The first gap of the optical superlattice −4 cos 2x − 6 cos 6x − 10 cos 8x

An atom on the infinite line has H = −d²/dx² + V with V = −4 cos 2x − 6 cos 6x − 10 cos 8x, of period π, in recoil units. Bound the gap between bands 1 and 2.

Bounds are rounded outwards (lower ones down, upper ones up). Percentages, and bounds on the gap for this V, come from the printed numbers.

V is even, so by Floquet theory gap n lies between the levels aₙ and bₙ that grow out of cos nx and sin nx. Here they are a₁ and b₁, of antiperiod π. Adding the amplitudes gives V ≥ v = −20.

a₁ is the lowest level among cos x, cos 3x, cos 5x, …, where
V cos x = −2 cos x − 2 cos 3x − 3 cos 5x − 8 cos 7x − 5 cos 9x
V cos 3x = −2 cos x − 3 cos 3x − 7 cos 5x − 3 cos 9x − 5 cos 11x
V cos 5x = −3 cos x − 7 cos 3x − 2 cos 7x − 3 cos 11x − 5 cos 13x
V cos 7x = −8 cos x − 2 cos 5x − 2 cos 9x − 3 cos 13x − 5 cos 15x
V cos 9x = −5 cos x − 3 cos 3x − 2 cos 7x − 2 cos 11x − 3 cos 15x − 5 cos 17x
Twice the mean of f(H − E)g, for f and g up to cos 9x, is the matrix

  [−1 − E, −2, −3, −8, −5]
  [−2, 6 − E, −7, 0, −3]
  [−3, −7, 25 − E, −2, 0]
  [−8, 0, −2, 49 − E, −2]
  [−5, −3, 0, −2, 81 − E]

At E = −4.004 its pivots in Gaussian elimination (exact in sign) are 3.00, 8.67, 16.7, 14.0 and −0.102. As one is negative, min–max gives a₁ < −4.004. On the omitted waves H − E ≥ q² + v − E, where q ≥ 11 is the wave number. So the Schur complement is at least the matrix minus Σ uuᵀ/(q² + v − E), with u each wave's column of couplings. For the lower bound take E = −4.076:

omitted | u | denominator
cos 11x | (0, −5, −3, 0, −2) | 121 − 20 + 4.076 = 105.076
cos 13x | (0, 0, −5, −3, 0) | 169 − 20 + 4.076 = 153.076
cos 15x | (0, 0, 0, −5, −3) | 225 − 20 + 4.076 = 209.076
cos 17x | (0, 0, 0, 0, −5) | 289 − 20 + 4.076 = 273.076

The entries that change are
(2, 2): 10.076 − 25/105.076 ≈ 9.838077
(2, 3): −7 − 15/105.076 ≈ −7.142754
(2, 5): −3 − 10/105.076 ≈ −3.095169
(3, 3): 29.076 − 9/105.076 − 25/153.076 ≈ 28.827030
(3, 4): −2 − 15/153.076 ≈ −2.097991
(3, 5): 0 − 6/105.076 ≈ −0.057102
(4, 4): 53.076 − 9/153.076 − 25/209.076 ≈ 52.897632
(4, 5): −2 − 15/209.076 ≈ −2.071744
(5, 5): 85.076 − 4/105.076 − 9/209.076 − 25/273.076 ≈ 84.903336

The pivots become 3.08, 8.54, 16.2, 14.2 and 0.0193. As none is negative, a₁ ≥ −4.076.

b₁ is the lowest level among sin x, sin 3x, sin 5x, …, where
V sin x = 2 sin x − 2 sin 3x + 3 sin 5x + 2 sin 7x − 5 sin 9x
V sin 3x = −2 sin x + 3 sin 3x + 3 sin 5x − 3 sin 9x − 5 sin 11x
V sin 5x = 3 sin x + 3 sin 3x − 2 sin 7x − 3 sin 11x − 5 sin 13x
V sin 7x = 2 sin x − 2 sin 5x − 2 sin 9x − 3 sin 13x − 5 sin 15x
V sin 9x = −5 sin x − 3 sin 3x − 2 sin 7x − 2 sin 11x − 3 sin 15x − 5 sin 17x
Up to sin 9x the matrix is

  [3 − E, −2, 3, 2, −5]
  [−2, 12 − E, 3, 0, −3]
  [3, 3, 25 − E, −2, 0]
  [2, 0, −2, 49 − E, −2]
  [−5, −3, 0, −2, 81 − E]

At E = 1.538 its pivots are 1.46, 7.73, 10.8, 36.9 and −0.100. As one is negative, b₁ < 1.538. For the lower bound take E = 1.523:

omitted | u | denominator
sin 11x | (0, −5, −3, 0, −2) | 121 − 20 − 1.523 = 99.477
sin 13x | (0, 0, −5, −3, 0) | 169 − 20 − 1.523 = 147.477
sin 15x | (0, 0, 0, −5, −3) | 225 − 20 − 1.523 = 203.477
sin 17x | (0, 0, 0, 0, −5) | 289 − 20 − 1.523 = 267.477

The entries that change are
(2, 2): 10.477 − 25/99.477 ≈ 10.225686
(2, 3): 3 − 15/99.477 ≈ 2.849211
(2, 5): −3 − 10/99.477 ≈ −3.100526
(3, 3): 23.477 − 9/99.477 − 25/147.477 ≈ 23.217009
(3, 4): −2 − 15/147.477 ≈ −2.101711
(3, 5): 0 − 6/99.477 ≈ −0.060315
(4, 4): 47.477 − 9/147.477 − 25/203.477 ≈ 47.293110
(4, 5): −2 − 15/203.477 ≈ −2.073718
(5, 5): 79.477 − 4/99.477 − 9/203.477 − 25/267.477 ≈ 79.299093

The pivots become 1.48, 7.52, 10.8, 36.7 and 0.0158. As none is negative, b₁ ≥ 1.523.

So 5.527 ≤ b₁ − a₁ ≤ 5.614. With other numbers of waves in each sector:

waves | a₁ | b₁ | uncertainty/gap | time
1 | [−12, 0] | [−12, 4] | 501% | 3 ms
2 | [−6.3, −1.5] | [−0.6, 2.6] | 143% | 3 ms
3 | [−4.8, −2.4] | [1.31, 2.02] | 56% | 2 ms
4 | [−4.20, −3.60] | [1.40, 1.91] | 20% | 4 ms
5 | [−4.076, −4.004] | [1.523, 1.538] | 1.6% | 2 ms
6 | [−4.068, −4.049] | [1.5246, 1.5307] | 0.45% | 2 ms
7 | [−4.0666, −4.0614] | [1.52527, 1.52578] | 0.10% | 2 ms
8 | [−4.06615, −4.06546] | [1.52527, 1.52578] | 0.021% | 3 ms
9 | [−4.066108, −4.066053] | [1.5253098, 1.5253135] | 0.0010% | 3 ms
10 | [−4.0661051, −4.0660965] | [1.5253099, 1.5253118] | 0.00019% | 2 ms

The gap therefore lies in [5.5914064, 5.5914169].

A band's Wannier function is centred on x = 0 if its two edges have the same parity, and on π/2 otherwise (Kohn, Zak). Certified with up to 24 waves, and rounded outwards:

band | bottom | top | centre
1 | a₀ ≥ −4.102 | a₁ ≤ −4.066 | 0
2 | b₁ ≥ 1.525 | b₂ ≤ 2.784 | 0
3 | a₂ ≥ 2.830 | a₃ ≤ 4.590 | 0

Changing one amplitude:

amplitude of cos 8x | a₁ − b₁
10 | [−2.97, −2.96]
0 | [−4.30, −4.29]
−5 | [−4.97, −4.96]
−10 | [−5.60, −5.59]
−20 | [−6.65, −6.64]
−30 | [−7.39, −7.38]